Deep tunnelling of CD₃ in 3-bromo-1-butyne

The CD₃ group of 3-bromo-1-butyne (SMILES C#CC(C)Br) turns about its C–C bond. In cm⁻¹, on 2π-periodic functions,

H = −2.69 d²/dφ² + V, V = 1492(1 − cos 3φ)/2 + 11(1 − cos 6φ)/2.

V was fitted to MP2/def2-TZVP energies along a relaxed scan, and F = 2.69 comes from the reduced moment of inertia; the rounded numbers define H.

The ground state, of energy E₀, has period 2π/3. The lowest level whose state gains a phase exp(2πi/3) over that angle lies higher by δ. Bound δ without subtracting two energies. All claims are about this model, not about experiment.

Bounds on E₀, δ and the integrals M and R are rounded outwards (lower ones down, upper ones up), but the tabulated q± and ψ± to the nearest. Ratios, percentages and bounds on δ come from the printed numbers.

Put θ = 3φ, let ψ be the ground state, and write M = ∫ψ² dθ and R = ∫ψ⁻² dθ over one period. Write the other state as fψ, with f(θ + 2π) = exp(2πi/3)f(θ). Then δ = min 24.21∫ψ²|f′|²/∫ψ²|f|². Over any period f changes by √3|f|, so by Cauchy–Schwarz 3|f|² ≤ R∫ψ²|f′|², and δ ≥ 72.63/(MR). Since 4·11 < 1492, V rises all the way from θ = 0 to π, and ψ falls. Now try f = 1 + (exp(2πi/3) − 1)t, with t(θ) = R⁻¹∫₀^θ ψ⁻². It has |f|² = 1 − 3t(1 − t), and ψ²t ≤ θ/R up to π, so ∫ψ²|f|² ≥ M − 3π²/R and δ ≤ 72.63/(MR − 3π²).

A rough E₀ is enough. With c = cos θ, exp(3.85c) has local energy 398.1473 − 652.7915c + 347.8527c² ≥ 91.8, which is Barta's lower bound. The state cos^14(θ/2) has ⟨c⟩ = 14/15 and energy 24.21·14²/108 + 1492/30 + 11·29/(15·16) ≈ 43.94 + 49.73 + 1.33. So 91.8 ≤ E₀ ≤ 95.

Start at the barrier top with ψ = 1, ψ′ = 0, and follow ψ″ = qψ, q = (V − E₀)/24.21, into the well. By Sturm's comparison a larger q makes ψ larger. On 4 steps of 45°, use q₊ = (max V − 91.8)/24.21 or q₋ = (min V − 95)/24.21, with values of ψ± at each step's end:

θ | V | q₋ | q₊ | ψ₋ | ψ₊
180° to 135° | 1492.0 to 1279.0 | 48.91 | 57.84 | 121 | 196
135° to 90° | 1279.0 to 757.0 | 27.34 | 49.04 | 8620 | 50100
90° to 45° | 757.0 to 224.0 | 5.328 | 27.48 | 85400 | 3590000
45° to 0° | 224.0 to 0.0 | −3.924 | 5.460 | held | 3.61×10⁷

The first entries are cosh(6.993π/4) and cosh(7.605π/4). ψ₋ is held constant from the step on which it would turn down, since the true ψ keeps rising. Integrating exactly, M ≤ 2∫ψ₊² ≤ 5.20×10¹⁴ and R ≤ 2∫ψ₋⁻² ≤ 0.286, which already proves δ ≥ 4.88×10⁻¹³ cm⁻¹. The table refines the steps, and its starred rows use 94.754 ≤ E₀ ≤ 94.755, from 15 plane waves and a Schur complement.

steps | M | R | δ | upper/lower | time
4 | [1.43×10¹⁰, 5.20×10¹⁴] | [0.262, 0.286] | [4.88×10⁻¹³, 1.94×10⁻⁸] | 40000 | 1 ms
20 | [1.91×10¹², 1.60×10¹³] | [0.2630, 0.2645] | [1.71×10⁻¹¹, 1.45×10⁻¹⁰] | 8.5 | 2 ms
100 | [4.40×10¹², 7.19×10¹²] | [0.26322, 0.26367] | [3.83×10⁻¹¹, 6.28×10⁻¹¹] | 1.64 | 8 ms
500 | [5.19×10¹², 6.11×10¹²] | [0.26326, 0.26360] | [4.50×10⁻¹¹, 5.32×10⁻¹¹] | 1.18 | 40 ms
2500 | [5.36×10¹², 5.92×10¹²] | [0.26327, 0.26359] | [4.65×10⁻¹¹, 5.15×10⁻¹¹] | 1.11 | 200 ms
2500* | [5.399×10¹², 5.489×10¹²] | [0.2635586, 0.2635645] | [5.020×10⁻¹¹, 5.105×10⁻¹¹] | 1.017 | 200 ms
20000* | [5.437×10¹², 5.450×10¹²] | [0.26356115, 0.26356197] | [5.056×10⁻¹¹, 5.069×10⁻¹¹] | 1.0026 | 1.5 s

At 2500 steps the rough E₀ accounts for 84% of ln(upper/lower). In the end E₀ is known to 0.001 cm⁻¹ and δ to 1.3×10⁻¹³, or 0.26% of itself; subtraction would need both levels to 15 digits (uncertified, it gives 5.0624×10⁻¹¹). Half a tunnelling period of the CD₃ group in 3-bromo-1-butyne is about 0.33 s. Mathieu's deep-well formula 145.26·√(2/π)·s^(3/4)·exp(−4√s), with s = 1492/24.21 ≈ 61.6274 and the term 11(1 − cos 6φ)/2 ignored, gives 5.88×10⁻¹¹, or 1.16 times the lower bound.

Gaps and ratios use the printed bounds unless stated. Intermediate decimals and uncertified values are each rounded from full precision. The final bounds are the row with 20000 steps, and the worked staircase is the first row.